Ground-state energy in 24 dimensions of matter with the Gaussian core exp(−3r²)

Identical classical particles lie in 24 dimensions at mean density 1, with the pair energy v(r) = exp(−3r²). Bound e₀, the infimum of the energy per particle e over all periodic configurations, with any cell and any number of particles in it.

Bounds are rounded outwards (lower ones down, upper ones up). Gaps come from the printed bounds, and shares of the slack are rounded so that they add up.

Write v = s + w with s ≥ 0 and ŵ ≥ 0. This Gaussian has v̂(0) = (π/3)¹² = 1.739, more than v(0) = 1, so take w = v and s = 0. Poisson summation gives
e = b + ½ Σ n s(r) + ½ Σ m ŵ(k),
where n is the mean number of partners at distance r, m ≥ 0 is the Bragg intensity at |k| > 0 (1 for each reciprocal vector of a lattice), and transforms use exp(−2πik·x). Both sums are nonnegative, as in Onsager's argument, so e₀ ≥ b = [ŵ(0) − w(0)]/2 ≈ (1.7391755 − 1)/2, which rounds down to 0.3695877.

Crystals, with the nonzero sum taken over all shells and its tail bounded:
crystal | first two r (n) | first two k (m) | ½ Σ m ŵ | e, at most
Leech | 2 (196560), 2.449 (1.68×10⁷) | 2 (196560), 2.449 (1.68×10⁷) | 0.3697264 | 0.739315
D₂₄⁺ | 1.414 (1104), 2 (170064) | 1.414 (1104), 2 (170064) | 1.658687 | 2.028275
D₂₄* | 1.029 (48), 1.456 (1104) | 1.374 (1104), 1.943 (170064) | 2.588399 | 2.957987
D₂₄ | 1.374 (1104), 1.943 (170064) | 1.029 (48), 1.456 (1104) | 2.767048 | 3.136636
ℤ²⁴ | 1 (48), 1.414 (1104) | 1 (48), 1.414 (1104) | 4.011031 | 4.380619

The sums can't both be small. For any radial Schwartz function g, Σ n g(r) − Σ m ĝ(k) = ĝ(0) − g(0), so g ≤ s and ĝ ≥ −ŵ give Cohn and Kumar's bound e₀ ≥ b + [ĝ(0) − g(0)]/2. One shell, the same in r and k, satisfies this identity for every cubic in x = πr² times e⁻ˣ if x² − 21x + 91 = 0 and n = m = eˣ/((1/6)x − 1). The larger root is x = 14.89, so r = 2.1769 and n = 1972000. A cubic can thus gain at most (1972000/2)(0 + 2.949×10⁻⁷), which rounds up to 0.291. With x = πr² and y = πk², the transform takes x, x², x³ times e⁻ˣ to 12 − y, 156 − 26y + y², 2184 − 546y + 42y² − y³ times e⁻ʸ. So
g = (−0.7549 − 0.01719x + 0.01266x² − 0.0005449x³) e⁻ˣ has
ĝ = (−0.1762816 − 0.0144546y − 0.0102258y² + 0.0005449y³) e⁻ʸ.
Interval arithmetic proves both inequalities for this pair, which gains 0.2893092: e₀ ≥ 0.658.

Optimized polynomials, verified in the same way. Gaps are relative to the correlation energy, 0.1303, by which the upper bound undercuts the 0.8696 of uncorrelated particles. The shells (uncertified) are the first with a weight over 0.001 in the relaxed optimum, the cheapest n, m ≥ 0 that obey Poisson's formula to that degree. No configuration need have them.
degree | r (n) | k (m) | lower bound | gap | seconds
3 | 2.177 (1.97×10⁶) | 2.177 (1.97×10⁶) | 0.6603 | 61% | 0.04
7 | 2.073 (5.25×10⁵), 2.66 (1.72×10⁸) | 2.073 (5.25×10⁵), 2.66 (1.72×10⁸) | 0.7112 | 22% | 0.05
11 | 2.032 (3.07×10⁵), 2.543 (4.85×10⁷) | 2.032 (3.07×10⁵), 2.543 (4.85×10⁷) | 0.7276 | 9.0% | 0.05
19 | 2.007 (216714), 2.471 (2.15×10⁷) | 2.007 (216714), 2.471 (2.15×10⁷) | 0.73677 | 2.0% | 0.1
31 | 2.001 (198798), 2.452 (1.73×10⁷) | 2.001 (198798), 2.452 (1.73×10⁷) | 0.738567 | 0.57% | 0.2
So 0.738567 ≤ e₀ ≤ 0.739315. Cohn, Kumar, Miller, Radchenko and Viazovska proved the Leech lattice optimal for every Gaussian, so it is the true ground state here.

On the Leech crystal, the slack n (s − g)/2 or m (ŵ + ĝ)/2 of the last g is shared as 0.1% at r = 2, 0.2% at r = 2.449, 0.7% at r = 2.828, 0.1% at k = 2, 0.3% at k = 2.449, 0.7% at k = 2.828 and 97.9% farther out.

With the g of degree 31, Σ n (s − g) is at most twice the gap of 0.000748 in any configuration at least as good as the best crystal here. For r ≤ 1.6, s − g ≥ 1×10⁻⁴, so a particle averages at most 15 partners there, where an ideal gas has 153. For r ≤ 1.8, s − g ≥ 3.5×10⁻⁶, so a particle averages at most 428 partners there, where an ideal gas has 2600.